IMS localization for one electron and a row of nuclei

(a) One electron has H = −∇² − Σ2Zᵢ/rᵢ in Rydberg units, with fixed charges Z = (3, 1, 1, 1) on a line at x = (0, 6, 18, 24). Enclose its lowest energy E₀, without the nuclei's repulsion.
(b) As in (a), with x = (0, 10, 30, 40).
(c) As in (a), with x = (0, 16, 48, 64).

Bounds are rounded outwards (lower ones down, upper ones up), and each ramp's cost is rounded up. Percentage gaps come from the rounded numbers as printed.

(a) Sharing the kinetic energy in proportion to the charges gives the united atom's energy. The united atom gives E₀ ≥ −(3 + 1 + 1 + 1)² = −36. To use the distances, write H = ΣJHJ − Σ|∇J|² for cut-offs J on overlapping slabs, with ΣJ² = 1. A cosine ramp of width w costs π²/(4w²) < 5/(2w²), and a slab pays for its narrower ramp. With the kinetic energy a slab's own nucleus gives at least −Z², and each other one at least −2Z over its distance from the slab.

With the ramps on [1, 3], [12, 14] and [22, 23], the slabs give
  around x = 0: −9 − 2/3 − 2/15 − 2/21 − 5/8 = −8837/840 > −10.53
  around x = 6: −1 − 6 − 1/2 − 1/5 − 5/8 = −333/40 > −8.33
  around x = 18: −1 − 1/2 − 1/3 − 2 − 5/2 = −19/3 > −6.34
  around x = 24: −1 − 3/11 − 1/8 − 1/2 − 5/2 = −387/88 > −4.40
and E₀ is at least the least of these.

The 1s state of charge Z has ⟨1/r⟩ = 1/R − (1/R + Z)e^(−2ZR) about a point at distance R. The 1s state at x = 0 gives E₀ ≤ −9 − 1/3 + 19e^(−36)/3 − 1/9 + 55e^(−108)/9 − 1/12 + 73e^(−144)/12 < −9.52.

So −10.53 ≤ E₀ ≤ −9.52, a gap of 11% of the upper bound's size.

(b) The united atom gives E₀ ≥ −(3 + 1 + 1 + 1)² = −36.

With the ramps on [1, 5], [15, 19] and [37, 38], the slabs give
  around x = 0: −9 − 2/5 − 2/25 − 2/35 − 5/32 = −54283/5600 > −9.70
  around x = 10: −1 − 6 − 2/11 − 2/21 − 5/32 = −54947/7392 > −7.44
  around x = 30: −1 − 2/5 − 2/5 − 1 − 5/2 = −53/10 = −5.3
  around x = 40: −1 − 6/37 − 2/27 − 2/7 − 5/2 > −4.03
and E₀ is at least the least of these.

The 1s state at x = 0 gives E₀ ≤ −9 − 1/5 + 31e^(−60)/5 − 1/15 + 91e^(−180)/15 − 1/20 + 121e^(−240)/20 < −9.31.

So −9.70 ≤ E₀ ≤ −9.31, a gap of 4.2% of the upper bound's size.

(c) The united atom gives E₀ ≥ −(3 + 1 + 1 + 1)² = −36.

With the ramps on [1, 7], [39, 44] and [62, 63], the slabs give
  around x = 0: −9 − 2/9 − 2/41 − 2/57 − 5/72 > −9.376
  around x = 16: −1 − 6 − 1/2 − 1/10 − 1/10 = −77/10 = −7.7
  around x = 48: −1 − 2/13 − 2/23 − 2 − 5/2 = −3433/598 > −5.741
  around x = 64: −1 − 3/31 − 1/23 − 1/7 − 5/2 = −37763/9982 > −3.784
and E₀ is at least the least of these.

The 1s state at x = 0 gives E₀ ≤ −9 − 1/8 + 49e^(−96)/8 − 1/24 + 145e^(−288)/24 − 1/32 + 193e^(−384)/32 < −9.197.

So −9.376 ≤ E₀ ≤ −9.197, a gap of 1.9% of the upper bound's size.